Magnetization steps of spins 1/2 on an elongated triangular gyrobicupola

All 18 sites have spin s = 1/2. H = Σ J Sᵢ·Sⱼ over 36 bonds:
J = 1 on the path 1–2–…–6, the path 7–8–…–12, 1–6, 1–7, 1–13, 2–8, 2–13, 3–9, 3–14, 4–10, 4–14, 5–11, 5–15, 6–12, 6–15, 7–12, 7–18, 8–16, 9–16, 10–17, 11–17, 12–18, 13–14, 13–15, 14–15, 16–17, 16–18, 17–18
Bound the lowest energy E(S) of each total spin. With M the total Sᶻ, which M are provably the ground state's in H − hM?

Bounds on E(S) are rounded outwards (lower ones down, upper ones up). Gaps, steps and percentages come from the printed numbers.

The polarized state has E(9) = 36×0.25 = 9. A magnon Σ uᵢS⁻ᵢ lowers this by ε if εuᵢ = Σⱼ J sⱼ(uᵢ − uⱼ). Here Σⱼ J sⱼ is 2 on every site, which leads to ε(ε − 1/2)(ε − 3/2)³(ε − 2)³(ε − 5/2)³(ε − 3)²(ε − 7/2)(ε² − 4ε + 5/2)² = 0. The largest ε is 3.5. Magnons are bosons whose hard cores and SᶻSᶻ repulsion (J > 0) only raise the energy, so E(9 − k) ≥ 9 − 3.5k, and ε is the saturation field. A mode with this ε has u = 1 on {1,3,5,8,10,12} and −1 on {2,4,6,7,9,11}, and 0 elsewhere.

For S = 3, split H − 1.5M into solvable pieces and their symmetry images, whose minima add up to a lower bound. S(A) sums the spins on the sites A, and a ⊗ b → c gives the sizes of two spins and of their sum. M′ is a piece's own M:
  0.25 S(1,2,13)² is least at spin 1/2: 0.25×0.75 = 0.1875; likewise S(3,4,14)², S(5,6,15)², S(7,12,18)², S(8,9,16)² and S(10,11,17)²
  0.25 S(13,14,15)² − 0.5M′ is least at spin 1/2: 0.25×0.75 − 0.5×(1/2) = −0.0625; likewise S(16,17,18)²
  0.5 S(1,8)·S(2,7) − 0.5M′ is least at 1 ⊗ 1 → 0: 0.5×(−2) − 0.5×0 = −1 [6 images]
  0.5 S(1,15)·S(6,13) − 0.5M′ is least at 1 ⊗ 1 → 0: 0.5×(−2) − 0.5×0 = −1 [6 images]
Bonds in several pieces get their full J: 2×0.5 = 1 on 1–2, 1–6, 1–7, 1–13, 13–14 (and bonds equivalent by symmetry). The pieces' fields total 3×0.5 = 1.5 on every site. Subtract the squares' s(s+1) terms, 4.5. The sum is 6×0.1875 − 2×0.0625 − 6×1 − 6×1 − 4.5 = −15.5, so at M = S, E(S) ≥ −15.5 + 1.5S.

A moment bound minimizes ⟨H⟩ requiring only ⟨O†O⟩ ≥ 0 for spin polynomials O of a given degree, and that S² acts as S(S+1) in the moments used. From degree 2 it also uses two facts about a sector's lowest state: ⟨[H, Sᵢ·Sⱼ×Sₖ]⟩ = 0, and ⟨[O, [H, O]]⟩ ≥ 0 for O = Σ c Sᵢ·Sⱼ. At S = 3 the sizes are 18 (<0.1 s) and 842 (4 s) moments. Certified bounds on E(S), with the pieces retuned for each S:
S | multiplets | magnons ≥ | pieces ≥ | degree 1 ≥ | degree 2 ≥ | trial ≤
8 | 17 | 5.500 | 5.500 | −4.551 | 5.455 | 5.500
7 | 135 | 2.000 | 2.000 | −7.439 | 2.015 | 2.239
6 | 663 | −1.500 | −1.500 | −9.967 | −1.090 | −0.580
5 | 2244 | −5.000 | −5.000 | −12.134 | −3.778 | −3.029
4 | 5508 | −8.500 | −8.125 | −13.939 | −6.016 | −5.234
3 | 9996 | −12.000 | −11.000 | −15.384 | −7.793 | −7.092
2 | 13,260 | −15.500 | −12.000 | −16.467 | −9.062 | −8.520
1 | 11,934 | −19.000 | −12.000 | −17.189 | −9.751 | −9.178
0 | 4862 | −22.500 | −12.000 | −17.551 | −9.925 | −9.284

Relative to the spectrum's width, about 9 + 9.284 = 18.284, the worst gaps to the trial energies are 72% for magnons (at S = 0), 21% for pieces (at S = 3), 55% for degree 1 (at S = 8) and 4.3% for degree 2 (at S = 4).

M = S is lowest wherever its trial energy − hS is below the lower bound − hS′ of every other spin S′. That proves these steps below saturation:
  M = 8 between h = 5.5 − 2.015 = 3.485 and 9 − 5.5 = 3.5
This, at 8/9 of the full M, spans 0.43% of the saturation field. The table leaves M = 0, 1, 2, 3, 4, 5, 6 and 7 undecided.